Building the Kantorovich potential of four electrons on 7 sites of a honeycomb lattice

A finite lattice model has four electrons, at most one per site. Along two unit vectors at 60°, the sites are A (1,0), B (0,1), C (0,2), D (1,2), E (1,3), F (2,3), G (0,4):

   A
  B
   C D
      E F
     G

The gate-screened pair energy 200(1/r − 1/√(r² + 36)) is rounded to w = 167, 83, 68, 45, 37, 29, 27 at squared distances r² = 1, 3, 4, 7, 9, 12, 13. The mean occupations are ρ = A 0.2, B 0.4, C 0.95, D 0.95, E 0.85, F 0.25, G 0.4. A plan is a mixture of configurations (lists of occupied sites) with these means, and V is the least mean repulsion of any plan. No quantum state with these occupations has less.

The pair energies are
    B   C   D   E   F   G
A 167  83  68  37  27  27
B     167  83  45  29  37
C         167  83  45  68
D             167  83  83
E                 167 167
F                      83

Given any potential u on the sites, call a configuration's repulsion minus its sum of u its net energy. If c is the lowest of the 35 net energies, averaging gives V ≥ c + Σ u_i ρ_i. Start from the Hartree potential Σ_{j≠i} w_ij ρ_j, rounded: u = A 259, B 331, C 351, D 401, E 371, F 314, G 326. The lowest is BDFG, with c = 398 − 331 − 401 − 314 − 326 = −974, so V ≥ −974 + 1422.85 = 448.85.

If every lowest configuration has at most k electrons in a set S, but ρ(S) > k, raising u on S by δ gains δ(ρ(S) − k), until a fuller configuration ties. Each step scans many sets for an S with a large gain. It lists the configurations that are lowest, then one that ties with them soonest and its present net energy.
1. S = BCDE has ρ = 3.15 but gets 2 from BDFG. BCDE has 4 there, at 712 − 331 − 351 − 401 − 371 = −742, so δ = 232/2 = 116. Now u = (259, 447, 467, 517, 487, 314, 326), c = −1206, V ≥ 582.25.
2. S = ACDEFG has ρ = 3.6 but gets 3 from BCDE, BDFG. ACDE has 4 there, at 605 − 259 − 467 − 517 − 487 = −1125, so δ = 81. Now u = (340, 447, 548, 598, 568, 395, 407), c = −1449, V ≥ 630.85.
3. S = CEFG has ρ = 2.45 but gets 2 from ACDE, BCDE, BDFG. BCEF has 3 there, at 536 − 447 − 548 − 568 − 395 = −1422, so δ = 27. Now u = (340, 447, 575, 598, 595, 422, 434), c = −1503, V ≥ 643.
4. S = CDEG has ρ = 3.15 but gets at most 3 from ACDE, BCDE, BCEF, BDFG. CDEG has 4 there, at 735 − 575 − 598 − 595 − 434 = −1467, so δ = 36. Now u = (340, 447, 611, 634, 631, 422, 470), c = −1611, V ≥ 648.4.
5. S = EF has ρ = 1.1 but gets 1 from ACDE, BCDE, CDEG. CDEF has 2 there, at 712 − 611 − 634 − 631 − 422 = −1586, so δ = 25. Now u = (340, 447, 611, 634, 656, 447, 470), c = −1636, V ≥ 650.9.
6. S = ABEFG has ρ = 2.1 but gets 2 from ACDE, BCDE, CDEF, CDEG. BCEF has 3 there, at 536 − 447 − 611 − 656 − 447 = −1625, so δ = 11. Now u = (351, 458, 611, 634, 667, 458, 481), c = −1658, V ≥ 652.
7. S = ABCDFG has ρ = 3.15 but gets 3 from ACDE, BCDE, BCEF, BDEG, CDEF, CDEG. CDFG has 4 there, at 529 − 611 − 634 − 458 − 481 = −1655, so δ = 3. Now u = (354, 461, 614, 637, 667, 461, 484), c = −1667, V ≥ 652.45.

The lowest configurations can now be mixed into ρ, and such a plan attains the bound:
probability | configuration | repulsion | sum of u
0.3 | BCDE | 167 + 83 + 45 + 167 + 83 + 167 = 712 | 2379
0.2 | ACDE | 83 + 68 + 37 + 167 + 83 + 167 = 605 | 2272
0.2 | CDEG | 167 + 83 + 68 + 167 + 83 + 167 = 735 | 2402
0.15 | CDFG | 167 + 45 + 68 + 83 + 83 + 83 = 529 | 2196
0.05 | BCEF | 167 + 45 + 29 + 83 + 45 + 167 = 536 | 2203
0.05 | BDEG | 83 + 45 + 37 + 167 + 83 + 167 = 582 | 2249
0.05 | CDEF | 167 + 83 + 45 + 167 + 83 + 167 = 712 | 2379
Hence V = 0.3·712 + 0.2·605 + 0.2·735 + 0.15·529 + 0.05·536 + 0.05·582 + 0.05·712 = 652.45, which is 59.46 below the mean field, Σ_{i<j} w_ij ρ_i ρ_j = 711.91. Relative to that 59.46, the gap was 342% initially, 36% after step 2, 6.8% after step 4 and 0.76% after step 6.

Other starting points would have given:
trial potential | u, rounded | lowest | V ≥ | gap
zero | 0, 0, 0, 0, 0, 0, 0 | ACFG | 333 | 537%
the Fermi–Amaldi potential, 3/4 of Σ_{j≠i} w_ij ρ_j | 194, 248, 263, 301, 279, 235, 245 | BDFG | 436.7 | 363%
the potential of ρ less the one unit of charge nearest the site (its own first) | 159, 231, 343, 393, 346, 189, 226 | BDFG | 614.15 | 64%